Josephson array at offset charge 1/2 on the zigzag chain: moment bootstrap

On the infinite zigzag chain (short bonds join i to i + 1, and long bonds i to i + 2), each site has a phase θ and an integer charge n = −i∂/∂θ. A site has 2 short bonds and 2 long bonds. With ν = n − 1/2 and θ_ij = θ_i − θ_j,
H = ½ Σ ν_i² − 0.05 Σ_short cos θ_ij − 0.025 Σ_long cos θ_ij.
Bound the ground-state energy per site, e.

Bounds and proved ranges are rounded outwards (lower ends down, upper ends up). Gaps come from the rounded bounds.

A first lower bound is an uncertainty relation. Let C + iS = 0.05 Σ_short exp i(θ − θ_j) + 0.025 Σ_long exp i(θ − θ_j) around a site, so that C² + S² ≤ 0.0225. For A = ν − i(0.9)S, A†A ≥ 0 reads ν² ≥ 0.9C − 0.81S². A site's energy is at least ½ν² − ½C ≥ 0.405C² − 0.05C − 0.0091125, so e ≥ −0.011. Using instead ν² ≥ 1/4 and C ≤ 0.15 gives 0.05.

Trial states give the upper bounds 0.10480 from a mean-field product with ⟨n⟩ = 0.50 and |⟨exp iθ⟩| = 0.54; 0.10295 from a product of clusters of 4 sites; 0.10207, 0.10159, 0.10148 and 0.10146 from matrix-product states of bond dimension 2, 4, 8 and 12.

The bootstrap works with the moments of a large periodic lattice's ground state, which stays a ground state when averaged over the space group, complex conjugation, the global phase and (θ, ν) → (−θ, −ν). Let 1 be a neighbour of site 0 across a short bond and 2 be a neighbour across a long bond, with a prime for another such neighbour, and average over the choices. Products are Weyl-ordered. Then
e = ½⟨ν²⟩ − 0.05⟨cos(θ₀ − θ₁)⟩ − 0.025⟨cos(θ₀ − θ₂)⟩.
Minimizing this under constraints that the ground state obeys gives a lower bound. For any operators O, the matrix ⟨O†O′⟩ is positive (positivity), and ⟨[H, O]⟩ = 0 (stationarity). As no O can lower the energy, the matrix G(O, O′) = ½⟨O†[H, O′] + O′†[H, O]⟩ is positive too (stability). For example,
⟨[H, ν₀ exp i(θ₀ − θ₁)]⟩ = −0.025 − 0.025⟨cos(θ₁ − θ₁′)⟩ − 0.025⟨cos(θ₁ − θ₂)⟩ − ⟨ν₀ν₁ cos(θ₀ − θ₁)⟩ + ⟨ν₀² cos(θ₀ − θ₁)⟩ + 0.025⟨cos(2θ₀ − 2θ₁)⟩ + 0.025⟨cos(2θ₀ − θ₁ − θ₁′)⟩ + 0.025⟨cos(2θ₀ − θ₁ − θ₂)⟩ = 0
⟨[H, ν₀ exp i(θ₀ − θ₂)]⟩ = −0.0125 − 0.05⟨cos(θ₁ − θ₂)⟩ − 0.0125⟨cos(θ₂ − θ₂′)⟩ − ⟨ν₀ν₂ cos(θ₀ − θ₂)⟩ + ⟨ν₀² cos(θ₀ − θ₂)⟩ + 0.0125⟨cos(2θ₀ − 2θ₂)⟩ + 0.05⟨cos(2θ₀ − θ₁ − θ₂)⟩ + 0.0125⟨cos(2θ₀ − θ₂ − θ₂′)⟩ = 0
G(ν, ν) = 0.05⟨cos(θ₀ − θ₁)⟩ + 0.025⟨cos(θ₀ − θ₂)⟩
G(exp(iθ), exp(iθ)) = 1/2
G(ν exp(iθ), ν exp(iθ)) = 1/8 + (3/2)⟨ν²⟩ + 0.05⟨cos(θ₀ − θ₁)⟩ + 0.025⟨cos(θ₀ − θ₂)⟩
G(exp(iθ), ν exp(iθ)) = 1/4 + ⟨ν²⟩

The first rung is positivity for the operators 1, ν₀, and ν_j and exp ±iθ_0j for the 4 neighbours j of site 0. Later rungs add stationarity and stability, which grow with the moments in use, and these groups of operators (not counting any that the first rung has):
phases (29 operators): exp iθ within seven steps
far (42 operators): ν and exp iθ_ij on bonds with an end within two steps
two-step (20 operators): exp iθ_ik for two-step paths ijk that contain site 0
doubles (44 operators): exp 2iθ_ij on bonds at site 0, and exp ±i(θ_ji + θ_jk) for paths ijk that contain site 0
kicks (26 operators): exp iθ_i times 1, ν_i, ν_j or exp iθ_ij on the same bonds
currents (16 operators): ν_i exp ±iθ_ij there
integers: ⟨O†N(N − 1)O′⟩ is positive for phase factors O, as N = n₀ or n₀ + n_j is a whole number
Each dual certificate is checked in interval arithmetic. Its residual is controlled by a priori bounds from ⟨ν²⟩ ≤ 0.41, which holds because e is at most the energy of n = 0.

Each row keeps the earlier constraints. Where there was a choice, the first column shows the gap that each candidate would leave, and the best was taken. Gaps to 0.10146 are relative to the best trial state's gain over the state n = 0, which is 1/8 − 0.10146 = 0.02354.
gap if added | added | moments | largest matrix | e ≥ | gap | seconds (other candidates excluded)
– | first rung | 15 | 14 | −0.00520 | 453% | 0.02
phases 453%, far 451%, two-step 447%, doubles 442%, kicks 439%, currents 439%, integers 93%, stationarity 453%, stability 453% | integers | 89 | 14 | 0.07962 | 93% | 0.03
phases 93%, far 87%, two-step 85%, doubles 70%, kicks 30%, currents 37%, stationarity 93%, stability 93% | kicks | 107 | 26 | 0.09441 | 30% | 0.06
phases 21%, far 30%, two-step 30%, doubles 30%, currents 26%, stationarity 27%, stability 29% | phases | 179 | 50 | 0.09660 | 21% | 0.1
far 21%, two-step 21%, doubles 21%, currents 16%, stationarity 20%, stability 21% | currents | 183 | 50 | 0.09758 | 16% | 0.1
far 16%, two-step 16%, doubles 16%, stationarity 16%, stability 16% | stability | 526 | 50 | 0.09770 | 16% | 0.5
far 15%, two-step 15%, doubles 15%, stationarity 15% | far | 675 | 72 | 0.09785 | 15% | 0.8
two-step 15%, doubles 15%, stationarity 15% | stationarity | 675 | 72 | 0.09799 | 15% | 1
two-step 15%, doubles 14% | doubles | 1150 | 116 | 0.09805 | 14% | 3
– | two-step | 1246 | 130 | 0.09812 | 14% | 5
The last rung has 132 stationarity equations. Its gap is 438% without integers, 16% without kicks, 15% without stability, 15% without currents, 15% without phases, 15% without doubles, 15% without stationarity and still 14% without two-step or without far.

Some optimal moments of the first and last rungs follow. They are uncertified, and quantities at an optimum use their unrounded values. Extremizing a moment on the last rung, with the energy held below the best trial state's, proves a range for it. A dash marks a first-rung moment that isn't in e, or a range that wasn't calculated.
moment | first rung | last rung | proved range
⟨ν²⟩ | 0.011 | 0.253 | 0.251 to 0.263
⟨cos(θ₀ − θ₁)⟩ | 0.15 | 0.39 | 0.29 to 0.42
⟨cos(θ₀ − θ₂)⟩ | 0.14 | 0.35 | 0.21 to 0.41
⟨ν₀ν₁⟩ | – | −0.071 | –
⟨cos(2θ₀ − 2θ₁)⟩ | – | −0.006 | –
At the last optimum, G(exp(iθ), ν exp(iθ))² ≤ G(exp(iθ), exp(iθ)) G(ν exp(iθ), ν exp(iθ)) reads 0.503² ≤ 0.500 × 0.533. In all, 0.09812 ≤ e ≤ 0.10146.

With integers, kicks, phases, currents and stability added, at other Josephson couplings:
factor | e ≥ | trial state's e | ⟨ν²⟩
1/4 | 0.11851 | 0.11947 | 0.2499 to 0.2533
1/2 | 0.1117 | 0.1137 | 0.2499 to 0.2579
2 | 0.0670 | 0.0744 | 0.249 to 0.296
4 | −0.004 | 0.011 | 0.25 to 0.36